Bounds on the pair-binding energy of a 10-site piece of the triangular lattice in the attractive Hubbard model

The sites, with one orbital each, lie on a triangular grid:

       1
 2   3   4
   5   6   7   8
     9      10

The 16 nearest-neighbour bonds are 2–3–4, 5–6–7–8, 1–3, 1–4, 2–5, 3–5, 3–6, 4–6, 4–7, 5–9, 6–9, 7–10 and 8–10. The Hamiltonian is H = −t Σ hᵢⱼ + U Σ nᵢ↑nᵢ↓, where hᵢⱼ = Σσ (c†ᵢσ cⱼσ + h.c.) hops along a bond. Here t = −1 and U = −6, so energies are in units of |t|.

E(N) is the lowest energy of this finite lattice model with N electrons and any spin. We bound Δ = E(10) + E(8) − 2E(9).

Bounds are rounded outwards (lower ones down, upper ones up). Differences and percentages come from the printed numbers.

The one-electron levels are −2.090, −1.686, −1.531, −1.129, −1, −0.295, 0.686, 1.263, 2.083 and 3.699, so nine free electrons leave an open shell, with one in the orbital at −1. Site by site, the frontier orbital is (0, 0, 0, 0, 0, 0, 0, 0.71, 0, −0.71) at −1.

energy | N = 8 | N = 9 | N = 10 | second difference
free electrons | −12.872 | −13.872 | −14.872 | 0.000
least interaction energy | −24 | −24 | −30 | −6
best determinant found (upper bounds) | −27.890 | −29.939 | −34.137 | −2.149
Lanczos vector (upper bounds) | −29.199 | −31.176 | −35.873 | −2.720

The Lanczos vectors have spins 0, 1/2 and 0. To prove Δ < 0, a lower bound on E(9) must exceed the mean of its neighbours' upper bounds, −32.536. For each N we minimize ⟨H⟩ over moments for which ⟨A†B⟩ is a positive semidefinite matrix and ⟨A†(Σnᵢ − N)⟩ = 0, averaging over the symmetry (8↔10), and verify the dual solution in interval arithmetic. For N = 9 every multiplet has a member with total Sᶻ = ½, so that is fixed too. Rung 0 draws A and B from 1, cᵢσ, nᵢ, nᵢ↑nᵢ↓, cᵢ↑cᵢ↓ and the spins Sᵢ, and each later rung adds a family, all together with adjoints, spin-rotated images and i ↔ j.

rung | added | most moments | seconds | E(8) ≥ | E(9) ≥ | E(10) ≥ | Δ ≥ | Δ ≤
0 | – | 505 | 0.3 | −36.872 | −37.872 | −44.872 | −19.392 | 10.672
1 | nᵢ↓cᵢ↑ on the 10 sites | 725 | 0.3 | −30.483 | −32.840 | −37.266 | −5.397 | 0.608
2 | c†ⱼ↓cᵢ↑cᵢ↓ on the 16 bonds | 2186 | 4.4 | −30.202 | −32.504 | −36.929 | −4.779 | −0.064
3 | nᵢcⱼ↑ on the 16 bonds | 4487 | 29 | −29.518 | −31.822 | −36.211 | −3.377 | −1.428

Rung 2 is the first to prove Δ < 0, so no chemical potential makes N = 9 the ground state. Moving one electron between two separate copies that hold 9 each lowers their total energy by 1.428 to 3.377. The last brackets on the three energies are 0.319, 0.646 and 0.338 wide, which makes that on Δ 1.949 wide, or 72% of the trial states' |Δ|.

Rung 2 gives these bounds when it is told less about the sector. With only the mean number fixed, it admits an equal mixture of 8 and 10 electrons, so no list of operators could prove Δ < 0.

rung 2 with | E(8) ≥ | E(9) ≥ | E(10) ≥ | Δ ≥ | Δ ≤
no condition on Sᶻ | −30.202 | −33.610 | −36.929 | −4.779 | 2.148
only ⟨Σnᵢ⟩ = N | −30.202 | −33.610 | −36.929 | −4.779 | 2.148

These are some of the last rung's uncertified moments, with the symmetry-averaged trial states' in brackets.

moment | N = 8 | N = 9 | N = 10
⟨n₁⟩ | 0.430 (0.355) | 0.536 (0.340) | 0.568 (0.431)
⟨n₂⟩ | 0.550 (0.558) | 0.583 (0.377) | 0.679 (0.636)
⟨n₃⟩ | 1.239 (1.336) | 1.226 (1.309) | 1.306 (1.392)
⟨n₄⟩ | 1.110 (1.129) | 1.144 (1.362) | 1.180 (1.161)
⟨n₅⟩ | 1.225 (1.307) | 1.238 (1.438) | 1.279 (1.333)
⟨n₆⟩ | 1.105 (1.110) | 1.138 (1.161) | 1.162 (1.166)
⟨n₇⟩ | 1.014 (1.086) | 0.966 (0.797) | 1.060 (1.132)
Σ⟨nᵢ↑nᵢ↓⟩ | 3.350 (3.348) | 3.540 (3.470) | 4.239 (4.227)

Around other electron numbers, rung 2 gives:

N | E(N) ≥ | E(N) ≤ | Δ ≥ | trial Δ | Δ ≤
5 | −18.356 | −17.186 | – | – | –
6 | −23.162 | −22.320 | 0.656 | 3.061 | 4.745
7 | −25.628 | −24.393 | −4.578 | −2.733 | −0.263
8 | −30.202 | −29.199 | 0.266 | 2.829 | 4.835
9 | −32.504 | −31.176 | −4.779 | −2.720 | −0.064
10 | −36.929 | −35.873 | 0.296 | 2.812 | 4.924
11 | −38.946 | −37.758 | −4.472 | −2.465 | −0.089
12 | −43.059 | −42.108 | 0.420 | 2.741 | 4.643
13 | −44.850 | −43.717 | – | – | –